Temple's inequality for the quantum Blume–Capel model on an open chain of three sites

The bonds ⟨ij⟩ are 1–2, 2–3. For spins 1, H = Σ J SᵢᶻSⱼᶻ + Σ D (Sᵢᶻ)² − Σ h Sᵢˣ. Enclose the lowest eigenvalue E₀ for
  (a) J = −2; D = 4 on site 2 and 3 elsewhere; h = 4
  (b) J = −1; D = 4 on site 2 and 2 elsewhere; h = 2

Bounds on energies and overlaps are rounded outwards (lower ones down, upper ones up). Percentages come from the rounded numbers as printed.

(a) To avoid roots, write each coefficient as ψ times √2 for every site with Sᶻ = 0. No off-diagonal element is positive, so by Perron–Frobenius some ground state is nonnegative and has every symmetry. Up to the site permutation (1 3), and flipping all spins, the amplitudes (with their weights) are ψ₁ on ↑↑↑ (2), ψ₂ on ↑↑0 (8), ψ₃ on ↑↑↓ (4), ψ₄ on ↑0↑ (4), ψ₅ on ↑00 (16), ψ₆ on ↑0↓ (4), ψ₇ on ↑↓↑ (2), ψ₈ on ↑↓0 (8), ψ₉ on 0↑0 (8), ψ₁₀ on 000 (8). The weight w counts the configurations that share an amplitude, times 2 for each site with Sᶻ = 0. H is symmetric for the squared norm Σ wψ², and ⟨H⟩ = Σ wψ(Hψ)/Σ wψ². On the amplitudes, H acts as
  (Hψ)₁ = 6ψ₁ − 8ψ₂ − 4ψ₄
  (Hψ)₂ = −2ψ₁ + 5ψ₂ − 2ψ₃ − 4ψ₅ − 4ψ₉
  (Hψ)₃ = −4ψ₂ + 10ψ₃ − 4ψ₆ − 4ψ₈
  (Hψ)₄ = −2ψ₁ + 6ψ₄ − 8ψ₅ − 2ψ₇
  (Hψ)₅ = −2ψ₂ − 2ψ₄ + 3ψ₅ − 2ψ₆ − 2ψ₈ − 4ψ₁₀
  (Hψ)₆ = −4ψ₃ − 8ψ₅ + 6ψ₆
  (Hψ)₇ = −4ψ₄ + 14ψ₇ − 8ψ₈
  (Hψ)₈ = −2ψ₃ − 4ψ₅ − 2ψ₇ + 9ψ₈ − 4ψ₉
  (Hψ)₉ = −4ψ₂ − 4ψ₈ + 4ψ₉ − 4ψ₁₀
  (Hψ)₁₀ = −8ψ₅ − 4ψ₉

Delete row and column 5. What is left maps (3, 3, 2, 1, 1, 2, 2, 4, 4) to (−10, −11, −4, −4, −2, 8, −6, −20, −16), so none of its levels is below the smallest entry-by-entry ratio of the second vector to the first (Barta). By interlacing, the second level of these equations is at least β = −5. Then ⟨(H − E₀)(H − β)⟩ ≥ 0 gives E₀ ≥ ⟨H⟩ − σ²/(β − ⟨H⟩), for a state of variance σ² with ⟨H⟩ < β (Temple), while E₀ ≤ ⟨H⟩.

ψ = (2, 2, 1, 2, 3, 2, 1, 1, 3, 4) has Hψ = (−12, −20, −10, −18, −21, −16, −2, −19, −16, −36), and
  ⟨ψ|ψ⟩ = 8 + 32 + 4 + 16 + 144 + 16 + 2 + 8 + 72 + 128 = 430
  ⟨ψ|Hψ⟩ = −48 − 320 − 40 − 144 − 1008 − 128 − 4 − 152 − 384 − 1152 = −3380
  ⟨Hψ|Hψ⟩ = 288 + 3200 + 400 + 1296 + 7056 + 1024 + 8 + 2888 + 2048 + 10368 = 28576
So ⟨H⟩ = −3380/430 = −338/43 ≤ −7.8604 and σ² = 28576/430 − (3380/430)² ≈ 4.6689. In terms of the three sums, Temple's bound is (β⟨ψ|Hψ⟩ − ⟨Hψ|Hψ⟩)/(β⟨ψ|ψ⟩ − ⟨ψ|Hψ⟩), so E₀ ≥ [−5·(−3380) − 28576]/[−5·430 + 3380] = −1946/205 ≥ −9.4927.

ψ = (7, 8, 5, 8, 11, 8, 4, 6, 10, 16) has Hψ = (−54, −68, −38, −62, −91, −60, −24, −48, −80, −128), and
  ⟨ψ|ψ⟩ = 98 + 512 + 100 + 256 + 1936 + 256 + 32 + 288 + 800 + 2048 = 6326
  ⟨ψ|Hψ⟩ = −756 − 4352 − 760 − 1984 − 16016 − 1920 − 192 − 2304 − 6400 − 16384 = −51068
  ⟨Hψ|Hψ⟩ = 5832 + 36992 + 5776 + 15376 + 132496 + 14400 + 1152 + 18432 + 51200 + 131072 = 412728
So ⟨H⟩ = −51068/6326 ≤ −8.0727 and σ² = 412728/6326 − (51068/6326)² ≈ 0.0744. Then E₀ ≥ [−5·(−51068) − 412728]/[−5·6326 + 51068] ≥ −8.0970. This state's squared overlap with the ground state is at least (β − ⟨H⟩)/(β − E₀) (Eckart), and so by the lower bound at least 0.992.

Hence −8.0970 ≤ E₀ ≤ −8.0727, a gap of 0.30% of the trial energy's depth below the best unsymmetrized configuration (at 0). Numerically (uncertified) E₀ ≈ −8.0773, so the lower bound has 81% of the slack.

(b) Now
  (Hψ)₁ = 6ψ₁ − 4ψ₂ − 2ψ₄
  (Hψ)₂ = −ψ₁ + 5ψ₂ − ψ₃ − 2ψ₅ − 2ψ₉
  (Hψ)₃ = −2ψ₂ + 8ψ₃ − 2ψ₆ − 2ψ₈
  (Hψ)₄ = −ψ₁ + 4ψ₄ − 4ψ₅ − ψ₇
  (Hψ)₅ = −ψ₂ − ψ₄ + 2ψ₅ − ψ₆ − ψ₈ − 2ψ₁₀
  (Hψ)₆ = −2ψ₃ − 4ψ₅ + 4ψ₆
  (Hψ)₇ = −2ψ₄ + 10ψ₇ − 4ψ₈
  (Hψ)₈ = −ψ₃ − 2ψ₅ − ψ₇ + 7ψ₈ − 2ψ₉
  (Hψ)₉ = −2ψ₂ − 2ψ₈ + 4ψ₉ − 2ψ₁₀
  (Hψ)₁₀ = −4ψ₅ − 2ψ₉

Delete row and column 10. What is left maps (3, 3, 2, 4, 4, 4, 2, 2, 2) to (−2, −2, −2, −5, −5, −4, 4, −2, −2), so β = −5/4.

ψ = (1, 1, 1, 2, 2, 2, 1, 1, 2, 4) has Hψ = (−2, −5, 0, −2, −10, −2, 2, −3, −4, −12), and
  ⟨ψ|ψ⟩ = 2 + 8 + 4 + 16 + 64 + 16 + 2 + 8 + 32 + 128 = 280
  ⟨ψ|Hψ⟩ = −4 − 40 − 16 − 320 − 16 + 4 − 24 − 64 − 384 = −864
  ⟨Hψ|Hψ⟩ = 8 + 200 + 16 + 1600 + 16 + 8 + 72 + 128 + 1152 = 3200
So ⟨H⟩ = −864/280 = −108/35 ≤ −3.0857 and σ² = 3200/280 − (864/280)² ≈ 1.9069. Then E₀ ≥ [−(5/4)·(−864) − 3200]/[−(5/4)·280 + 864] = −1060/257 ≥ −4.1246.

ψ = (3, 5, 3, 6, 10, 6, 2, 4, 7, 16) has Hψ = (−14, −15, −6, −21, −33, −22, −8, −11, −22, −54), and
  ⟨ψ|ψ⟩ = 18 + 200 + 36 + 144 + 1600 + 144 + 8 + 128 + 392 + 2048 = 4718
  ⟨ψ|Hψ⟩ = −84 − 600 − 72 − 504 − 5280 − 528 − 32 − 352 − 1232 − 6912 = −15596
  ⟨Hψ|Hψ⟩ = 392 + 1800 + 144 + 1764 + 17424 + 1936 + 128 + 968 + 3872 + 23328 = 51756
So ⟨H⟩ = −15596/4718 = −1114/337 ≤ −3.3056 and σ² = 51756/4718 − (15596/4718)² ≈ 0.0427. Then E₀ ≥ [−(5/4)·(−15596) − 51756]/[−(5/4)·4718 + 15596] ≥ −3.3264. This state's squared overlap with the ground state is at least 0.989.

Hence −3.3264 ≤ E₀ ≤ −3.3056, a gap of 0.63% of the trial energy's depth below the best unsymmetrized configuration (at 0). Numerically E₀ ≈ −3.3109, so the lower bound has 75% of the slack.